The best shape of cluster for the extended Hubbard model on the pyrochlore lattice at n = 1

Spin-½ electrons move on an infinite three-dimensional lattice with sites A, B, C and D in each cell. Each cell's bonds, with the far end's cell offset in brackets, are A–B, A–C, A–D, B–C, B–D, C–D, B–A(1,0,0), C–A(0,1,0), D–A(0,0,1), B–D(1,0,−1), B–C(1,−1,0), C–D(0,1,−1). Each site has six bonds.

  H = Σ_bonds [−t T_ij + V q_i q_j] + Σ_sites (U/2) q_i²,

with T_ij = Σ_σ (c†_iσ c_jσ + h.c.) and q_i = n_i − 1. Here t = 1, V = 3 and U = 6. There is n = 1 electron per site, and e is the ground-state energy per site.

Which of these clusters of five sites gives the highest lower bound on e? Sites are named by position, so B100 is site B of cell (1,0,0).
  (a) B001 C001 B010 D010 C100
  (b) A001 B001 C001 A010 D010
  (c) A001 B001 C001 D010 D100
  (d) A010 B010 C010 C100 A110
  (e) A000 B000 C000 D000 A001

Bounds are rounded outwards (lower ones down, upper ones up). Gaps come from the printed numbers.

Averaging a ground state over the lattice's symmetries keeps its energy and gives equivalent terms equal means. All sites are equivalent. So if a cluster operator h has the same total coefficient, for each type of term, as one cell of H − μ Σ q_i, then 4e = ⟨h⟩, which is at least the lowest level λ of h over all sectors of particle number and Sᶻ. Each bound has its own best μ, and a cluster's means refer to a mixture of the lowest states of h with the right density. A cell has twelve bonds, so with the sites numbered as listed, equal weights are:
cluster | bonds | shape | weight of a bond | of a site
(a) | 12 24 34 35 | path | 3 | 4/5
(b) | 12 13 23 35 45 | triangle, two dangling sites | 12/5 | 4/5
(c) | 12 13 23 25 34 | triangle, two dangling sites | 12/5 | 4/5
(d) | 12 13 23 24 25 45 | two triangles | 2 | 4/5
(e) | 12 13 14 23 24 34 45 | four triangles, one dangling site | 12/7 | 4/5

Upper bounds come from trial states. Uncorrelated sites, filled at random so as to minimize just the on-site terms, have energy 0. A Hartree–Fock state in a doubled cell (local spins up to 0.25, hardly any net spin, densities that differ by up to 0.50 on equivalent sites) gives e ≤ −1.0669. Separate rods holding 17/24 of the bonds, in matrix-product states of bond dimension 50, give e ≤ −0.8374. A gap is the distance from a lower bound to −1.0669, relative to the energy 1.0669 gained over the uncorrelated sites.

Each bound is at its best μ. N lists the particle numbers in one optimal mixture, with uncertified probabilities.
cluster | equal weights | optimized weights | gap | N | seconds
(a) | −7.0645 | −6.8668 | 544% | 4 (0.50), 6 (0.50) | 0.1
(b) | −4.5800 | −3.4176 | 220% | 4 (0.273), 5 (0.454), 6 (0.273) | 0.4
(c) | −4.3932 | −3.3780 | 217% | 4 (0.248), 5 (0.505), 6 (0.247) | 0.2
(d) | −3.2127 | −3.0026 | 181% | 4 (0.40), 5 (0.20), 6 (0.40) | 0.1
(e) | −2.5799 | −1.9467 | 82% | 4 (0.25), 5 (0.50), 6 (0.25) | 0.3

Cluster (e) is best either way. Here a cluster with more bonds always gives the better optimized bound. Reweighting helps (b) most, by 1.1624.

The weights of (a), at μ = 0, round to
  h = −3.74(T_12 + T_35)/2 − 8.26(T_24 + T_34)/2 + 8.54(q_1² + q_5²)/2 + 1.15(q_2² + q_3²)/2 + 2.31 q_4² + 9.08(q_1 q_2 + q_3 q_5)/2 + 26.92(q_2 q_4 + q_3 q_4)/2.
With 0, 1, 2, … electrons the lowest levels are about 48.00, 16.17, −9.35, −18.11, −27.467, −27.40, −27.467, −18.11, −9.35, 16.17, 48.00. The proved minimum gives e ≥ −27.4669/4 ≥ −6.8668.

The weights of (d), at μ = 1.18, round to
  h = −10.93(T_12 + T_23 + T_24 + T_25)/4 − 1.07(T_13 + T_45)/2 + 6.12(q_1² + q_3² + q_4² + q_5²)/4 + 5.88 q_2² + 26.07(q_1 q_2 + q_2 q_3 + q_2 q_4 + q_2 q_5)/4 + 9.93(q_1 q_3 + q_4 q_5)/2 − 2.8(q_1 + q_3 + q_4 + q_5)/4 − 1.92 q_2.
The levels are about 52.72, 17.43, −6.94, −9.72, −12.009, −12.010, −12.011, −10.23, −8.99, 11.74, 43.28. The proved minimum gives e ≥ −12.0115/4 ≥ −3.0029. A separate certificate, not shown, has less rounded coefficients, and its own minimum over all particle numbers gives −3.0026.

For (e), at μ = 2.11, h is the sum over rows of the coefficient times the average of the operators.
operators | equal share | mean at equal shares (uncertified) | optimized coefficient, rounded
T_ij, total −12:
  T_12, T_13, T_23 | 3/7 | 0.94 | −5.52
  T_14, T_24, T_34 | 3/7 | 0.34 | −5.78
  T_45 | 1/7 | 1.07 | −0.7
q_i², total 12:
  q_1², q_2², q_3² | 3/5 | 0.67 | 6.66
  q_4² | 1/5 | 0.79 | 5.34
  q_5² | 1/5 | 0.84 | 0
q_i q_j, total 36:
  q_1 q_2, q_1 q_3, q_2 q_3 | 3/7 | −0.18 | 13.33
  q_1 q_4, q_2 q_4, q_3 q_4 | 3/7 | −0.26 | 22.69
  q_4 q_5 | 1/7 | −0.77 | −0.02
q_i, total −8.44:
  q_1, q_2, q_3 | 3/5 | −0.03 | −6.44
  q_4 | 1/5 | 0.05 | −2.11
  q_5 | 1/5 | 0.04 | 0.11
The levels are about 56.44, 24.76, 2.23, −6.20, −7.788, −7.789, −7.785, −7.61, −3.65, 12.84, 39.56. The proved minimum gives e ≥ −7.7886/4 ≥ −1.9472. A separate certificate with less rounded coefficients gives −1.9467. Equal weights let ⟨T_45⟩ exceed ⟨T_14⟩ by 0.73, and the optimum brings both to about 0.67.

The gap 0.8798 of (e) splits among the terms of H by the difference of their uncertified means:
term | coefficient per site | mean in the bound | in the best trial state | part of the gap
T_ij | −3 | 0.66625 | 0.59527 | 0.213
q_i² | 3 | 0.48671 | 0.46668 | −0.060
q_i q_j | 9 | −0.15644 | −0.07569 | 0.727

Two shapes can share H, each adding its own λ. Pairing (e) with (a), (b), (c) or (d) gains nothing at this precision.

Result: −1.9467 ≤ e ≤ −1.0669, a gap of 82%. The lower bound comes from the separate certificate for cluster (e).

With U and V tripled, the optimized bounds become (a) −18.2858, (b) −4.7698, (c) −4.6631, (d) −4.0472 and (e) −1.8447, so the lead is unchanged.